Uncertainty principles compared for a linear-plus-quadratic potential in three dimensions

(a) A particle in three dimensions has H = −∇² + V with V = r²/4 + r/2 (ħ²/2m = 1). E₀ is its lowest energy with angular momentum ℓ = 1. Find which inequalities for the kinetic energy T bound E₀, and how well.
(b) As in (a), with ℓ = 2.
(c) As in (a), with ℓ = 3.

Bounds are rounded outwards (lower ones down, upper ones up). Gaps and percentages come from the rounded numbers as printed.

(a) Writing ψ = rYf(r), with Y a spherical harmonic, makes f a radial function in 5 dimensions, with ∇²f = f″ + 4f′/r and weight r⁴.

The radial field r^q has divergence (q + 4)r^(q − 1), so Cauchy–Schwarz gives 4T⟨r^(2q)⟩ ≥ (q + 4)²⟨r^(q − 1)⟩². The power means ⟨r^k⟩^(1/k) grow with k.

Hardy, q = −1. T ≥ (9/4)⟨1/r²⟩, so H ≥ U = r²/4 + r/2 + 9/(4r²), and
  r²(U − 23/10) = r⁴/4 + r³/2 − 23r²/10 + 9/4 = (r − 3/2)²(r²/4 + 5r/4 + 11/16) + (1/5)(r − 15/8)² ≥ 0
gives E₀ ≥ 23/10 = 2.3.

Coulomb, q = 0. With s = 1/⟨1/r⟩, T ≥ 4/s², while ⟨r²⟩ ≥ s² and ⟨r⟩ ≥ s. So ⟨H⟩ ≥ F = s²/4 + s/2 + 4/s², and
  s²(F − 147/50) = s⁴/4 + s³/2 − 147s²/50 + 4 = s(s − 9/5)²(s/4 + 7/5) + (129/100)(s − 378/215)² + 337/26875 ≥ 0
gives E₀ ≥ 147/50 = 2.94.

Intermediate, q = 1/2. With s = ⟨r⟩, ⟨1/√r⟩² ≥ 1/s and T ≥ 81/(16s²), while ⟨r²⟩ ≥ s² and ⟨r⟩ = s. So ⟨H⟩ ≥ F = s²/4 + s/2 + 81/(16s²), and
  s²(F − 13/4) = s⁴/4 + s³/2 − 13s²/4 + 81/16 = (s − 15/8)²(s²/4 + 23s/16 + 1143/10496) + (3025/2624)(s − 1773/880)² ≥ 0
gives E₀ ≥ 13/4 = 3.25.

Heisenberg, q = 1. With s = √⟨r²⟩, T ≥ 25/(4s²). But ⟨r⟩ ≤ s points the wrong way for r/2, so the minimum of s²/4 + s/2 + 25/(4s²), about 3.562, is not shown to be a bound. Numerically it lies above E₀.

Upper bound. The mean energy of any trial state is at least E₀. The state f = e^(−a²r²/2) has ⟨rⁿ⁺²⟩/⟨rⁿ⟩ = (n + 5)/(2a²) and ⟨r⟩ = 8/(3√π·a), and kinetic energy 5a²/2. So ⟨H⟩ = 5a²/2 + 5/(8a²) + 4/(3√π·a), which has a minimum near a = 0.778, and a = 23/30 gives E₀ ≤ 529/360 + 1125/1058 + 40/(23√π) < 3.514.

So 3.250 ≤ E₀ ≤ 3.514, a gap of 7.5% of the height above the bottom of the well. Numerically (uncertified) E₀ ≈ 3.5119. On the same scale the lower bounds 2.300, 2.940 and 3.250 miss it by 35%, 16% and 7.5%, and the upper by 0.060%.

(b) Writing ψ = r²Yf(r), with Y a spherical harmonic, makes f a radial function in 7 dimensions, with ∇²f = f″ + 6f′/r and weight r⁶.

The radial field r^q has divergence (q + 6)r^(q − 1), so Cauchy–Schwarz gives 4T⟨r^(2q)⟩ ≥ (q + 6)²⟨r^(q − 1)⟩².

Hardy, q = −1. T ≥ (25/4)⟨1/r²⟩, so H ≥ U = r²/4 + r/2 + 25/(4r²), and
  r²(U − 89/25) = r⁴/4 + r³/2 − 89r²/25 + 25/4 = r(r − 2)²(r/4 + 3/2) + (36/25)(r − 25/12)² ≥ 0
gives E₀ ≥ 89/25 = 3.56.

Coulomb, q = 0. With s = 1/⟨1/r⟩, T ≥ 9/s², while ⟨r²⟩ ≥ s² and ⟨r⟩ ≥ s. So ⟨H⟩ ≥ F = s²/4 + s/2 + 9/s², and
  s²(F − 25/6) = s⁴/4 + s³/2 − 25s²/6 + 9 = (s − 9/4)²(s²/4 + 13s/8 + 61/192) + (25/16)(s − 87/40)² ≥ 0
gives E₀ ≥ 25/6 > 4.1666.

Intermediate, q = 1/2. With s = ⟨r⟩, ⟨1/√r⟩² ≥ 1/s and T ≥ 169/(16s²), while ⟨r²⟩ ≥ s² and ⟨r⟩ = s. So ⟨H⟩ ≥ F = s²/4 + s/2 + 169/(16s²), and
  s²(F − 67/15) = s⁴/4 + s³/2 − 67s²/15 + 169/16 = (s − 7/3)²(s²/4 + 5s/3 + 2839/1476) + (49/1845)(s − 155/84)² ≥ 0
gives E₀ ≥ 67/15 > 4.4666.

Heisenberg, q = 1. With s = √⟨r²⟩, T ≥ 49/(4s²). But ⟨r⟩ ≤ s points the wrong way for r/2, so the minimum of s²/4 + s/2 + 49/(4s²), about 4.766, is not shown to be a bound. Numerically it lies above E₀.

Upper bound. The state f = e^(−a²r²/2) has ⟨rⁿ⁺²⟩/⟨rⁿ⟩ = (n + 7)/(2a²) and ⟨r⟩ = 16/(5√π·a), and kinetic energy 7a²/2. So ⟨H⟩ = 7a²/2 + 7/(8a²) + 8/(5√π·a), which has a minimum near a = 0.769, and a = 19/25 gives E₀ ≤ 2527/1250 + 4375/2888 + 40/(19√π) < 4.7243.

So 4.4666 ≤ E₀ ≤ 4.7243, a gap of 5.5% of the height above the bottom of the well. Numerically (uncertified) E₀ ≈ 4.72260. On the same scale the lower bounds 3.5600, 4.1666 and 4.4666 miss it by 25%, 12% and 5.4%, and the upper by 0.036%.

(c) Writing ψ = r³Yf(r), with Y a spherical harmonic, makes f a radial function in 9 dimensions, with ∇²f = f″ + 8f′/r and weight r⁸.

The radial field r^q has divergence (q + 8)r^(q − 1), so Cauchy–Schwarz gives 4T⟨r^(2q)⟩ ≥ (q + 8)²⟨r^(q − 1)⟩².

Hardy, q = −1. T ≥ (49/4)⟨1/r²⟩, so H ≥ U = r²/4 + r/2 + 49/(4r²), and
  r²(U − 119/25) = r⁴/4 + r³/2 − 119r²/25 + 49/4 = r(r − 12/5)²(r/4 + 17/10) + (49/25)(r − 5/2)² + r/125 ≥ 0
gives E₀ ≥ 119/25 = 4.76.

Coulomb, q = 0. With s = 1/⟨1/r⟩, T ≥ 16/s², while ⟨r²⟩ ≥ s² and ⟨r⟩ ≥ s. So ⟨H⟩ ≥ F = s²/4 + s/2 + 16/s², and
  s²(F − 16/3) = s⁴/4 + s³/2 − 16s²/3 + 16 = (s − 8/3)²(s²/4 + 11s/6 + 8/9) + (16/9)(s − 7/3)² ≥ 0
gives E₀ ≥ 16/3 > 5.333.

Intermediate, q = 1/2. With s = ⟨r⟩, ⟨1/√r⟩² ≥ 1/s and T ≥ 289/(16s²), while ⟨r²⟩ ≥ s² and ⟨r⟩ = s. So ⟨H⟩ ≥ F = s²/4 + s/2 + 289/(16s²), and
  s²(F − 28/5) = s⁴/4 + s³/2 − 28s²/5 + 289/16 = s(s − 8/3)²(s/4 + 11/6) + (12/5)(s − 220/81)² + 12523/34992 ≥ 0
gives E₀ ≥ 28/5 = 5.6.

Heisenberg, q = 1. With s = √⟨r²⟩, T ≥ 81/(4s²). But ⟨r⟩ ≤ s points the wrong way for r/2, so the minimum of s²/4 + s/2 + 81/(4s²), about 5.942, is not shown to be a bound. Numerically it lies above E₀.

Upper bound. The state f = e^(−a²r²/2) has ⟨rⁿ⁺²⟩/⟨rⁿ⟩ = (n + 9)/(2a²) and ⟨r⟩ = 128/(35√π·a), and kinetic energy 9a²/2. So ⟨H⟩ = 9a²/2 + 9/(8a²) + 64/(35√π·a), which has a minimum near a = 0.762, and a = 3/4 gives E₀ ≤ 81/32 + 2 + 256/(105√π) < 5.907.

So 5.600 ≤ E₀ ≤ 5.907, a gap of 5.2% of the height above the bottom of the well. Numerically (uncertified) E₀ ≈ 5.9037. On the same scale the lower bounds 4.760, 5.333 and 5.600 miss it by 19%, 9.7% and 5.1%, and the upper by 0.056%.